Staging in an intercalation compound, with V₂, V₃, V₄, W and μ

Each gallery of an infinite layered host is empty or full, n = 0 or 1, and full galleries must be at least 2 apart. The energy is the sum over i of w = V₂nᵢ₋₂nᵢ + V₃nᵢ₋₃nᵢ + V₄nᵢ₋₄nᵢ + Wnᵢ₋₄nᵢ₋₂nᵢ − μnᵢ. Bound the least energy per gallery, E₀, over all sequences, for (V₂, V₃, V₄, W, μ) = (2, 4, 3, 3, 2), (1, 3, 1, 1, 4) and (2, −5, 4, −4, 16).

A sequence is a walk v → v′ on 8 states, the last four symbols, and w(x) is the cost of appending x, with × if that is forbidden. For any function u, u(v′) − u(v) telescopes, so E₀ ≥ min [w + u(v′) − u(v)] over all steps. Any cycle's mean cost is an upper bound, and the best u reaches the minimum mean cycle.

For (2, 4, 3, 3, 2), no step is cheaper than appending 1 to 0000, so E₀ ≥ −2. Howard's policy iteration chooses one step p from each state, at first the cheapest. It keeps the best cycle, reroutes the states that miss it, and solves u(v) = w − (cycle mean) + u(v′) along p. The next round takes the steps of least w + u(v′). The table gives each round's p, after rerouting, and its u.

v | w(0) | w(1) | p₁ | u₁
0000 | 0 | −2 | 1 | 0
0001 | 0 | × | 0 | 8/5
0010 | 0 | 0 | 0 | 6/5
0100 | 0 | 2 | 0 | 4/5
0101 | 0 | × | 0 | 8/5
1000 | 0 | 1 | 0 | 2/5
1001 | 0 | × | 0 | 8/5
1010 | 0 | 6 | 0 | 6/5

Round 1: repeating (10000) gives E₀ ≤ −2/5. Take u = u₁. Then no excess Δ = w + u(v′) − u(v) + 2/5 is negative:

v | u | Δ(0) | Δ(1)
0000 | 0 | 2/5 | 0
0001 | 8/5 | 0 | ×
0010 | 6/5 | 0 | 4/5
0100 | 4/5 | 0 | 16/5
0101 | 8/5 | 0 | ×
1000 | 2/5 | 0 | 13/5
1001 | 8/5 | 0 | ×
1010 | 6/5 | 0 | 34/5

Δ vanishes along 0001 → 0010 → 0100 → 1000 → 0000 → 0001, which repeats (00001), which is stage 5, so E₀ = −μ/5 = −2/5. No other cycle ties. A cheapest fault, …(00001) 000001 (00001)…, pays 2/5 on 0000 → 0000. Now vary μ alone. As E₀ is concave, certificates at the crossings and limits (not shown) prove the whole table.

a ground state | E₀ | range
(0) | 0 | μ ≤ 0
(00001) | −μ/5 | 0 ≤ μ ≤ 10/3
(0000101) | (2 − 2μ)/7 | 10/3 ≤ μ ≤ 8
(00101) | (6 − 2μ)/5 | 8 ≤ μ ≤ 28
(01) | (8 − μ)/2 | μ ≥ 28

For (1, 3, 1, 1, 4), no step is cheaper than appending 1 to 0000, so E₀ ≥ −4.

v | w(0) | w(1) | p₁ | u₁ | p₂ | u₂
0000 | 0 | −4 | 1 | −11/2 | 1 | 0
0001 | 0 | × | 0 | −2 | 0 | 3
0010 | 0 | −3 | 1 | −5/2 | 1 | 2
0100 | 0 | −1 | 1 | −5/2 | 0 | 2
0101 | 0 | × | 0 | 0 | 0 | 4
1000 | 0 | −3 | 1 | −9/2 | 0 | 1
1001 | 0 | × | 0 | −2 | 0 | 3
1010 | 0 | −1 | 1 | −1/2 | 0 | 3

Gaps are relative to the full range of the energy per gallery, from the minimum to the maximum mean cycle, 1.
Round 1: repeating (01) gives E₀ ≤ −1/2. A worst step, 0100 → 1000, gives E₀ ≥ −9/2 + 5/2 = −2, a gap of 150%.
Round 2: repeating (1010000) gives E₀ ≤ −1. Take u = u₂. Then no excess Δ = w + u(v′) − u(v) + 1 is negative:

v | u | Δ(0) | Δ(1)
0000 | 0 | 1 | 0
0001 | 3 | 0 | ×
0010 | 2 | 1 | 0
0100 | 2 | 0 | 1
0101 | 4 | 0 | ×
1000 | 1 | 0 | 0
1001 | 3 | 0 | ×
1010 | 3 | 0 | 1

Δ vanishes along 0101 → 1010 → 0100 → 1000 → 0001 → 0010 → 0101, which repeats (000101), with spacings 4 and 2, so E₀ = (V₂ + V₄ − 2μ)/6 = −1. Other cycles, such as (0000101), have no excess either. In all, 8 steps on 7 states lie on such cycles. The largest eigenvalue of their adjacency matrix is the root 1.1128 of x⁷ − x − 1, whose logarithm, 0.107, is the residual entropy per gallery. Now vary μ alone.

a ground state | E₀ | range
(0) | 0 | μ ≤ 0
(00001) | −μ/5 | 0 ≤ μ ≤ 5/3
(0000101) | (1 − 2μ)/7 | 5/3 ≤ μ ≤ 4
(000101) | (1 − μ)/3 | 4 ≤ μ ≤ 7
(01) | (3 − μ)/2 | μ ≥ 7

For (2, −5, 4, −4, 16), no step is cheaper than appending 1 to 0100, so E₀ ≥ −5 − 16 = −21.

v | w(0) | w(1) | p₁ | u₁
0000 | 0 | −16 | 1 | −9
0001 | 0 | × | 0 | 0
0010 | 0 | −14 | 1 | −7
0100 | 0 | −21 | 1 | −14
0101 | 0 | × | 0 | 0
1000 | 0 | −12 | 1 | −5
1001 | 0 | × | 0 | 0
1010 | 0 | −14 | 1 | −7

Round 1: repeating (01) gives E₀ ≤ −7. Take u = u₁. Then no excess Δ = w + u(v′) − u(v) + 7 is negative:

v | u | Δ(0) | Δ(1)
0000 | −9 | 7 | 0
0001 | 0 | 0 | ×
0010 | −7 | 0 | 0
0100 | −14 | 16 | 0
0101 | 0 | 0 | ×
1000 | −5 | 3 | 0
1001 | 0 | 0 | ×
1010 | −7 | 0 | 0

Δ vanishes along 0101 → 1010 → 0101, which repeats (01), which is stage 2, so E₀ = (V₂ + V₄ + W − μ)/2 = −7. Other cycles, such as (001) and (00101), have no excess either. In all, 7 steps on 5 states lie on such cycles. The largest eigenvalue of their adjacency matrix is the root 1.3247 of x³ − x − 1, whose logarithm, 0.281, is the residual entropy per gallery. Now vary μ alone.

a ground state | E₀ | range
(0) | 0 | μ ≤ −5
(001) | (−5 − μ)/3 | −5 ≤ μ ≤ 16
(01) | (2 − μ)/2 | μ ≥ 16